Overlapping pair projectors on a graph of six sites and seven bonds

Each site has d states, and Pᵢⱼ projects two sites on the pair state (i,j) = Σₖ|kk⟩/√d. Enclose the lowest eigenvalue E₀ of
  (a) H = −2P₁₂ − P₁₃ − P₂₄ − 2P₃₅ − P₃₆ − 2P₄₅ − 2P₄₆, with d = 4
  (b) H = −2P₁₂ − 2P₁₃ − 2P₂₄ − 3P₃₅ − 3P₃₆ − 3P₄₅ − 3P₄₆, with d = 5
  (c) H = −P₁₂ − P₁₃ − P₂₄ − 3P₃₅ − 3P₃₆ − 3P₄₅ − 3P₄₆, with d = 5

Bounds, including intermediate ones, are rounded outwards (lower ones down, upper ones up). Percentages come from the rounded numbers as printed.

(a) Giving each term its own lowest eigenvalue, E₀ ≥ −11. Two projectors that share a site obey PP′P = P/d², so their ranges overlap by 1/d. Divide each bond's coupling into weights w for its two ends. Around one site, Σ wP is then at most the top eigenvalue of the Gram matrix with diagonal w and other entries √(ww′)/d. That matrix is diagonal plus rank one, so a number λ, no less than any w, is at least that eigenvalue if Σ w/(dλ − (d − 1)w) ≤ 1. Split −H into the left sides of
  P₁₂ + (1/2)P₁₃ ≤ 1.06, as 1/1.24 + 0.5/2.74 ≤ 0.9890
  P₁₂ + (1/2)P₂₄ ≤ 1.06, as 1/1.24 + 0.5/2.74 ≤ 0.9890
  (1/2)P₁₃ + (3/2)P₃₅ + P₃₆ ≤ 1.71, as 0.5/5.34 + 1.5/2.34 + 1/3.84 ≤ 0.9951
  (1/2)P₂₄ + (3/2)P₄₅ + 2P₄₆ ≤ 2.31, as 0.5/7.74 + 1.5/4.74 + 2/3.24 ≤ 0.9984
  (1/2)P₃₅ + (1/2)P₄₅ ≤ 0.625, as 0.5/1 + 0.5/1 = 1
So E₀ ≥ −6.765.

For an upper bound, take 2a + b with a = (1,2)(3,5)(4,6), b = (1,2)(3,6)(4,5). Two such products, drawn together, form loops, and overlap by d^(loops − pairs). Pᵢⱼ multiplies that by 1 if i and j are an odd number of steps apart on a loop, by 1/d if an even number, and by 1/d² if on different loops. So
  ⟨a|H|a⟩ = −(6 + 5/16) = −101/16
  ⟨a|b⟩ = 1/4, ⟨a|H|b⟩ = −(1/4)(9 + 2/16) = −73/32
  ⟨b|H|b⟩ = −(5 + 6/16) = −43/8
and ⟨H⟩ = [4·(−101/16) + 4·(−73/32) − 43/8]/[4 + 4·(1/4) + 1] = −53/8 = −6.625.

Hence −6.765 ≤ E₀ ≤ −6.625, a gap of 2.4% of the trial energy's depth below the spectrum's mean (at −11/16). Numerically (uncertified) E₀ ≈ −6.6639, so the lower bound has 72% of the slack.

(b) Term by term, E₀ ≥ −18. Split −H into the left sides of
  P₁₂ + (1/2)P₁₃ ≤ 1.04, as 1/1.2 + 0.5/3.2 ≤ 0.9896
  P₁₂ + (1/2)P₂₄ ≤ 1.04, as 1/1.2 + 0.5/3.2 ≤ 0.9896
  (3/2)P₁₃ + 3P₃₅ + 3P₃₆ ≤ 3.76, as 1.5/12.8 + 3/6.8 + 3/6.8 ≤ 0.9996
  (3/2)P₂₄ + 3P₄₅ + 3P₄₆ ≤ 3.76, as 1.5/12.8 + 3/6.8 + 3/6.8 ≤ 0.9996
So E₀ ≥ −48/5 = −9.6.

For an upper bound, take a + b with a = (1,2)(3,5)(4,6), b = (1,2)(3,6)(4,5). So
  ⟨a|H|a⟩ = −(8 + 10/25) = −42/5
  ⟨a|b⟩ = 1/5, ⟨a|H|b⟩ = −(1/5)(14 + 4/25) = −354/125
  ⟨b|H|b⟩ = −(8 + 10/25) = −42/5
and ⟨H⟩ = [−42/5 + 2·(−354/125) − 42/5]/[1 + 2·(1/5) + 1] = −9.36.

Hence −9.6 ≤ E₀ ≤ −9.36, a gap of 2.8% of the trial energy's depth below the spectrum's mean (at −18/25).

(c) Term by term, E₀ ≥ −15. Split −H into the left sides of
  (1/2)P₁₂ ≤ 0.5
  (1/2)P₁₂ ≤ 0.5
  P₁₃ + 3P₃₅ + 3P₃₆ ≤ 3.69, as 1/14.45 + 3/6.45 + 3/6.45 ≤ 0.9995
  P₂₄ + 3P₄₅ + 3P₄₆ ≤ 3.69, as 1/14.45 + 3/6.45 + 3/6.45 ≤ 0.9995
So E₀ ≥ −8.38.

For an upper bound, take a + b with a = (1,2)(3,5)(4,6), b = (1,2)(3,6)(4,5). So
  ⟨a|H|a⟩ = −(7 + 8/25) = −183/25
  ⟨a|b⟩ = 1/5, ⟨a|H|b⟩ = −(1/5)(13 + 2/25) = −327/125
  ⟨b|H|b⟩ = −(7 + 8/25) = −183/25
and ⟨H⟩ = [−183/25 + 2·(−327/125) − 183/25]/[1 + 2·(1/5) + 1] = −8.28.

Hence −8.38 ≤ E₀ ≤ −8.28, a gap of 1.3% of the trial energy's depth below the spectrum's mean (at −3/5).